Exactly solvable pieces for the SU(3) Heisenberg model on a modulated body-centred cubic lattice, J = (3/4, 1/2, 1)

SU(3) spins, each with three colours, sit on an infinite body-centred cubic lattice with a periodic pattern of couplings. Its 3D cell has two sites (A, B), and A(1,0,0) is A shifted by (1,0,0) cells. Each cell's eight bonds form three symmetry classes:
class 1, J₁ = 3/4: A–A(1,0,0), A–A(0,1,0) (making sheets)
class 2, J₂ = 1/2: A–B, A–B(0,0,−1), A–B(1,1,0), A–B(1,1,−1) (making sheets)
class 3, J₃ = 1: B–B(1,0,0), B–B(0,1,0) (making sheets)
H = Σ J Pᵢⱼ counts each bond once, and Pᵢⱼ swaps two sites' colours. Bound the ground-state energy per site, e.

Decimal bounds are rounded outwards (lower ones down, upper ones up). Gaps and percentages come from the printed numbers.

Let pₖ be the mean of ⟨P⟩ over class k. The classes have 1, 2 and 1 bonds per site, so e = (3/4)p₁ + p₂ + p₃. An operator inequality on a small piece, averaged over its symmetry copies, constrains p₁, p₂ and p₃ in any state. Minimizing e under such constraints gives a lower bound. A piece's sites are numbered as listed. The sum C of all swaps within a set equals Σ (column − row) over the boxes of its Young diagram, which has at most three rows, and subsets' diagrams combine by the Littlewood–Richardson rule. Diagrams are given by row lengths, in the order of the C terms.

Single bonds allow −1 ≤ p₁, p₂, p₃ ≤ 1, so e ≥ −11/4, with the optimum p = (−1, −1, −1).

Stars.
(a) On the four-arm star {B, B(1,0,0), B(−1,0,0), B(0,1,0), B(0,−1,0)}, P₁₂+P₁₃+P₁₄+P₁₅ = C(1…5) − C(2…5) has minimum −2, at [2,2,1] [2,2] (C = −2, 0) and [3,1,1] [3,1] (C = 0, 2), and next −1, at [4,1] [4] (C = 5, 6). Its four bonds of class 3 give 4p₃ ≥ −2, which the last optimum's −4 violates.
(b) On the eight-arm star {A, B, A(1,0,0), A(−1,0,0), A(0,1,0), A(0,−1,0), B(0,0,−1), B(1,1,0), B(1,1,−1)}, P₁₂+P₁₃+P₁₄+P₁₅+P₁₆+P₁₇+P₁₈+P₁₉ = C(1…9) − C(2…9) has minimum −2, at [4,4,1] [4,4] (C = 6, 8), [5,3,1] [5,3] (C = 8, 10), [6,2,1] [6,2] (C = 12, 14) and others, and next −1. Its bonds 1–3, 1–4, 1–5, 1–6 (class 1) and 1–2, 1–7, 1–8, 1–9 (class 2) give 4p₁ + 4p₂ ≥ −2, which the last optimum's −8 violates.
(c) The eight-arm star {B, A, A(0,0,1), B(1,0,0), B(−1,0,0), B(0,1,0), B(0,−1,0), A(−1,−1,0), A(−1,−1,1)} has the levels of (b). Its bonds 1–2, 1–3, 1–8, 1–9 (class 2) and 1–4, 1–5, 1–6, 1–7 (class 3) give 4p₂ + 4p₃ ≥ −2, which the last optimum's −8 violates.
By (a), (b) and (c), e = (3/16)(4p₃) + (3/16)(4p₁ + 4p₂) + (1/16)(4p₂ + 4p₃) ≥ −3/8 − 3/8 − 1/8 = −7/8, now at p = (−1/2, 0, −1/2).

Complete multipartite pieces.
(d) On the square {A, B(1,0,0), B, B(1,1,0)} (opposite corners first), P₁₃+P₁₄+P₂₃+P₂₄ = C(1…4) − C(3,4) − C(1,2) has minimum −2, at [2,1,1] [2] [1,1] (C = −2, 1, −1) and [2,2] [2] [2] (C = 0, 1, 1), up to swapping like groups of sites, and next 0, for example at [2,1,1] [1,1] [1,1] (C = −2, −1, −1). Its bonds 1–3, 1–4 (class 2) and 2–3, 2–4 (class 3) give 2p₂ + 2p₃ ≥ −2, which the last optimum's −1 satisfies.
They gain nothing, as p = (−1/2, 0, −1/2) still satisfies all 12 inequalities kept for these pieces. The others aren't listed here.

Trial states give upper bounds.
A group of n sites, antisymmetrized in n colours, has P = −1 inside. Between groups of n and m sites with s colours in common, ⟨P⟩ = s/(nm).
Colour {A} with 1, {B, B(0,−1,0)} with 2,3, {A(0,1,0), A(1,1,0)} with 2,3 and {B(0,1,0)} with 1, and repeat by (1,2,0), (1,−1,0) and (0,0,1). Then p₁ = (−1 + 4 × 0 + 1/2)/6 = −1/12, p₂ = (8 × 0 + 4 × 1/2)/12 = 1/6 and p₃ = (−1 + 4 × 0 + 1/2)/6 = −1/12, so e ≤ 1/48 < 0.0209.
Colour {A, A(1,0,0), A(0,−1,0)} with 1,2,3 and {B, B(0,1,0), B(0,−1,0)} with 1,2,3, and repeat by (1,2,0), (1,−1,0) and (0,0,1). Then p₁ = (2 × (−1) + 4 × 1/3)/6 = −1/9, p₂ = 1/3 and p₃ = (2 × (−1) + 4 × 1/3)/6 = −1/9, so e ≤ 5/36 < 0.1389.
Random colours have e = 11/12, and the first state gains 43/48 on that.

Each row keeps the pieces above it, except in the last column. Gaps run from the exact fractions above to the 1/48 of the first state, relative to that gain.
pieces added | inequalities kept for these pieces (the strongest for each left side) | e ≥ | gap | e ≥ from these and single bonds
single bonds | 6 | −2.7500 | 309% | −2.7500
stars | 13 | −0.8750 | 100% | −0.8750
complete multipartite pieces | 12 | −0.8750 | 100% | −1.3750
The last column also rests on:
  4p₁ ≥ −2, from equal weights on the square {A, A(1,1,0), A(1,0,0), A(0,1,0)} (opposite corners first)
  for complete multipartite pieces, e = (1/2)(2p₂ + 2p₃) + (3/16)(4p₁) ≥ −1 − 3/8 = −11/8
Of the inequalities kept in all rows together, 20 aren't printed above, as no bound in the table needs them.

So −0.8750 ≤ e ≤ 0.0209. The first state leaves slack 5/3 in (a), 7/3 in (b) and 7/3 in (c). Multiplied by 3/16, 3/16 and 1/16, that is 35%, 49% and 16% of the gap of 43/48. With e ≤ 1/48, single bonds and the lettered inequalities force p₁ ≤ 0.695; −0.500 ≤ p₃ ≤ 0.646.

With unweighted pieces alone, the bound depends on the number of colours as follows:
colours | inequalities that decide | e ≥
2 | 4p₃ ≥ −1 (four-arm star); 4p₁ + 4p₂ ≥ −1 (eight-arm star); 4p₂ + 4p₃ ≥ −1 (eight-arm star) | −7/16
3 | 4p₃ ≥ −2 (four-arm star); 4p₁ + 4p₂ ≥ −2 (eight-arm star); 4p₂ + 4p₃ ≥ −2 (eight-arm star) | −7/8
4 | 4p₃ ≥ −3 (four-arm star); 4p₁ + 4p₂ ≥ −3 (eight-arm star); 4p₂ + 4p₃ ≥ −3 (eight-arm star) | −21/16
5 | p₃ ≥ −1 (bond); 4p₁ + 4p₂ ≥ −4 (eight-arm star); 4p₂ + 4p₃ ≥ −4 (eight-arm star) | −7/4
6 | p₃ ≥ −1 (bond); 4p₁ + 4p₂ ≥ −5 (eight-arm star); 4p₂ + 4p₃ ≥ −5 (eight-arm star) | −2
8 | p₃ ≥ −1 (bond); 4p₁ + 4p₂ ≥ −7 (eight-arm star); 4p₂ + 4p₃ ≥ −7 (eight-arm star) | −5/2